First hole band in a continuum model of twisted bilayer MoTe₂ at 2.5°

Take a moiré period of 8.1 nm and a mass of 0.6 mₑ, rounded so that a wave p = (h, j), in reciprocal vectors 60° apart, costs 51|p|² = 51(h² + hj + j²) meV. Summing over g = (1, 0), (−1, 1), (0, −1), and with illustrative couplings, one valley's holes see −42 Σ cos(g·r + 90°) in layer 1 and −42 Σ cos(g·r − 90°) in layer 2. Tunnelling out of layer 2 multiplies by −18 Σ exp(iq·r), over q = (−1/3, −1/3), (2/3, −1/3), (−1/3, 2/3). Bloch vector k has p = k + G + K in layer 1 and k + G − K in layer 2, with K = (1/3, 1/3). G is any reciprocal vector. With bands E₁(k) ≤ E₂(k) ≤ …, bound the first one's width W and the gap Δ = min E₂ − max E₁, and test whether the band is topological.

Bounds not marked as approximate are rounded outwards (lower ones down, upper ones up), scaled squared distances up and margins down. Percentages and bounds on W and Δ come from the printed numbers.

The potential is at least −109.2 and the tunnelling at most 54 in norm, so H ≥ 51|p|² − 163.2. Using that on the waves beyond a cutoff, in the Schur complement, gives a lower matrix to set against Ritz's. At Γ and ±K, combine each wave with its turns by 120°, which takes (1, 0) to (−1, 1), and by 240°, weighted by 1, ωᵐ and ω²ᵐ, with ω = exp(2πi/3). H conserves this rotation index m, and the waves with |p|² ≤ 1/3 give these small matrices:

k | m | layer: diagonal entry | size of coupling | lowest level ≤ | with more waves
Γ | 0 | 1: 17 − 42 cos 90° = 17; 2: 17 − 42 cos 90° = 17 | 36 | −19.000 | [−26.353, −26.352]
Γ | 1 | 1: 17 − 42 cos 210° ≈ 53.3731; 2: 17 − 42 cos 210° ≈ 53.3731 | 18 | 35.374 | [−8.505, −8.504]
Γ | 2 | 1: 17 − 42 cos 330° ≈ −19.373; 2: 17 − 42 cos 330° ≈ −19.373 | 18 | −37.373 | [−47.851, −47.850]
K | 0 | 1: 17 − 42 cos 90° = 17; 2: 0 | 18√3 | −23.814 | [−47.808, −47.807]
K | 1 | 1: 17 − 42 cos 330° ≈ −19.373 | – | −19.373 | [−44.255, −44.254]
K | 2 | 1: 17 − 42 cos 210° ≈ 53.3731 | – | 53.374 | [−3.693, −3.692]

Inversion with the layers swapped gives −K the levels of K, with the same m. In the whole zone |k| ≤ 1/√3, and one lower matrix serves for all levels below −39 if the omitted waves lie higher:

waves | omitted waves at least | upper − lower for E₁ and E₂ at the corners
24 | 51(√(13/3) − 1/√3)² − 163.2 ≈ −48 | no bound
42 | 51(√(19/3) − 1/√3)² − 163.2 ≈ 29 | up to about 1.5
72 | 51(√(31/3) − 1/√3)² − 163.2 ≈ 191 | up to about 0.020
108 | 51(√(49/3) − 1/√3)² − 163.2 ≈ 449 | up to about 0.00014

The symmetry k → −k, the rotations and a mirror with complex conjugation leave 1/12 of the zone, a triangle with corners Γ = (0, 0), M = (1/2, 0) and K = (1/3, 1/3). Cut it into cells, and let μ ≤ E₁ be the lower matrix's least eigenvalue. For any point c, μ − 51|k − c|² is concave in k, so its least value at the corners bounds the whole cell. With rounded entries, four triangles give E₁ ≥ −49.076:

corners | μ there | c | 51 × squared distance to c | least difference
Γ, (1/4, 0), (1/6, 1/6) | −47.851, −48.048, −48.054 | (0.09, 0.08) | 1.107, 0.980, 1.022 | −49.076
(1/6, 1/6), (1/3, 1/12), K | −48.054, −48.014, −47.808 | (0.25, 0.24) | 0.941, 0.941, 1.196 | −49.004
(1/4, 0), M, (1/6, 1/6) | −48.048, −47.960, −48.054 | (0.33, 0.08) | 0.980, 1.107, 1.022 | −49.076
(1/3, 1/12), M, K | −48.014, −47.960, −47.808 | (0.41, 0.16) | 0.900, 0.985, 1.155 | −48.963

From above, freeze each cell's lowest state at its centre. Its energy is convex in k, so the corners prove E₁ ≤ −46.341:

corners | frozen state's energy there
Γ, (1/4, 0), (1/12, 1/12) | −46.968, −47.238, −47.826
(1/12, 1/12), (1/4, 0), (1/6, 1/6) | −47.615, −47.687, −47.721
(1/6, 1/6), M, K | −46.676, −46.546, −46.341
(1/4, 0), M, (1/6, 1/6) | −47.619, −46.439, −47.244

E₂ is bounded from below like E₁, after adding to the lower matrix a large multiple of the projector on the centre's lowest state, which has rank one. Conversely, E₁ ≤ −48.05793 at about (0.293, 0), found by the bisection below, E₁ ≥ −47.80749 at K and E₂ ≤ −44.25403 at K, so Δ ≤ 3.55346 and W ≥ 0.25044. The slack is the distance to that, as a share of it. Now bisect the worst cell repeatedly, each half keeping its parent's bound if that is better. Here the corner values and distances aren't rounded.

triangles, at most | min E₁ ≥ | max E₁ ≤ | min E₂ ≥ | W ≤ | slack | time
4 | −49.070 | −46.341 | −45.557 | 2.729 | 990% | 0.3 s
16 | −48.317 | −47.544 | −44.300 | 0.773 | 209% | 1.4 s
64 | −48.105 | −47.787 | −44.255 | 0.318 | 27% | 5.2 s
256 | −48.0603 | −47.8073 | −44.2541 | 0.2530 | 1.0% | 14 s
1024 | −48.05797 | −47.80739 | −44.25408 | 0.25058 | 0.056% | 37 s

So 0.25044 ≤ W ≤ 0.25058 and 3.55331 ≤ Δ ≤ 3.55346 meV. The band is isolated, with Δ/W ≥ 14, and has m = 2, 0 and 0 at Γ, K and −K. Up to sign, their sum is the Chern number modulo 3, so it isn't zero.

As the bias (half of which is added to layer 1, and half taken from the last layer) varies from its 0 meV, these are the lowest state's m and the least margin by which it lies below the next:

bias | Γ | K | −K
0 | 2, by 7.7 | 0, by 3.5 | 0, by 3.5
5 | 2, by 9.1 | 0, by 7.9 | 1, by 0.79
15 | 2, by 16 | 0, by 17 | 1, by 9.1
40 | 2, by 31 | 0, by 39 | 1, by 25
80 | 2, by 37 | 0, by 54 | 1, by 36

So bands 1 and 2 touch at −K between 0 and 5.